Ground state of 22 particles with the Coulomb repulsion 1/r on a sphere under gravity

22 identical classical particles lie on the sphere ρ² + z² = 1, each with the energy U = 2(1 + z) (ρ is the distance from the z axis). Each of the 231 pairs adds v = 1/r, with r the straight-line distance. Enclose the lowest energy E₀ over all configurations.

Bounds are rounded outwards (lower ones down, upper ones up). Gaps come from the printed bounds.

The tangent in r² at r = 1.45 gives v ≥ 1.0344 − 0.16401r² (rounded outwards). All points lie in a ball of squared radius 1, so Σ_pairs r² ≤ 484, while U ≥ 0, and E₀ ≥ 159.5.

The best of 600 numerical descents (point group C3v), with its particles grouped by place on the meridian, and with distances and energies from the unrounded positions:
particles | ρ | z | azimuths φ (°) | nearest r | ΣU | Σv within
1 | 0 | 1 | – | 0.883 | 4.000 | 0
3 | 0.793 | 0.61 | 97 217 337 | 0.823 | 9.658 | 2.185
3 | 0.908 | 0.419 | 37 157 277 | 0.8 | 8.516 | 1.908
6 | 0.995 | −0.103 | 0 73 120 193 240 313 | 0.704 | 10.761 | 11.341
3 | 0.883 | −0.47 | 37 157 277 | 0.659 | 3.179 | 1.962
3 | 0.735 | −0.678 | 97 217 337 | 0.681 | 1.931 | 2.357
3 | 0.398 | −0.917 | 37 157 277 | 0.659 | 0.497 | 4.348
Pairs between rows add 163.920. The total, verified and rounded up, gives E₀ ≤ 226.57.

Let K(x, x′) = Σ_m K_m(s, s′) cos m(φ − φ′), s being the place on the meridian. If each K_m is a positive semidefinite form in a few functions of s, then Σ_ij K, with i = j included, is a sum of squares. Subtracting it and sharing the one-body terms among the pairs gives E₀ ≥ 231 min [v − 2K(x, x′) + W(x) + W(x′)] with W = [U − K(x, x)]/21. With functions adapted to the trial configuration above, a semidefinite program picks K at sampled positions, and the minimum is then bounded rigorously on small cells that cover all positions. Its dual, the relaxed optimum, is a pair distribution that no configuration need have. The table gives its (uncertified) particle count and mean z in zones cut midway between the rows above. Gaps are relative to 22a|v′(a)| = 31.3, with a = 0.704 the median nearest distance.
functions for m = 0, 1, … | relaxed optimum | lower bound | gap | seconds
5 2 2 | 0.21 at 0.95, 3.17 at 0.71, 0.58 at 0.36, 9.6 at −0.04, 0.1 at −0.47, 3.47 at −0.67, 4.87 at −0.85 | 211.9 | 47% | 5.3
6 4 3 2 1 | 0.99 at 0.95, 2.04 at 0.7, 4.34 at 0.3, 4.22 at −0.02, 3.31 at −0.44, 4.77 at −0.7, 2.33 at −0.9 | 223.31 | 10% | 5.6
9 6 5 4 3 2 1 | 0.89 at 0.94, 2.63 at 0.69, 3.03 at 0.38, 5.73 at −0.06, 3.75 at −0.45, 3.57 at −0.71, 2.4 at −0.92 | 226.04 | 1.7% | 6.6
11 9 8 7 6 5 4 3 2 1 | 0.82 at 0.95, 3.36 at 0.67, 2.66 at 0.34, 5.82 at −0.06, 3.44 at −0.46, 2.99 at −0.69, 2.91 at −0.9 | 226.37 | 0.64% | 11
13 12 11 10 9 8 7 6 5 4 3 2 1 | 0.69 at 0.95, 3.02 at 0.7, 3.29 at 0.35, 5.31 at −0.06, 3.7 at −0.43, 3.34 at −0.7, 2.65 at −0.91 | 226.39 | 0.58% | 16

A harmonic costs nothing on a thin ring where its own sum vanishes. On the trial's largest row, the unrounded angles give Σ_ij cos m(φ − φ′) = 0, 0, 4.3, 0, 0, 20.86, 0, 0, 27.35, 0, 0, 0.91 for m = 1 to 12. Of the best kernel's gap of 0.18 (with shares from unrounded values), 28% is the trial's Σ_ij K, led by m = 0 (12%), m = 6 (8%) and m = 3 (7%). Passing from sampled positions to whole cells loses 27%, and the rest is pairs above the minimum.

The number n of particles with z > cos(5π/32) ≈ 0.882 is 1 in the trial and 0.80 in the best kernel's relaxed optimum. Adding up the table's zones by their means would give 0.69, but the cut runs through a zone. Once n is fixed, pairs with two, one or no particles there can have separate minima. For n = 1 a new kernel gives 21 × 0.98018 + 210 × 0.98007 ≥ 226.39. One more kernel is made for n = 0 and one for n = 2 to 22 together (55 s in all), and each n takes the best bound from any kernel, the earlier ones included:
n | E, at least
0 | 226.40
1 | 226.39
2 | 226.40
3 | 226.44
4 | 226.47
5 | 226.51
6 | 226.54
7 to 22 | 226.58
Bounds above 226.57 rule out all but n = 0 to 6 for a ground state. In all, 226.39 ≤ E₀ ≤ 226.57, a gap of 0.58% against the tangent's 214%.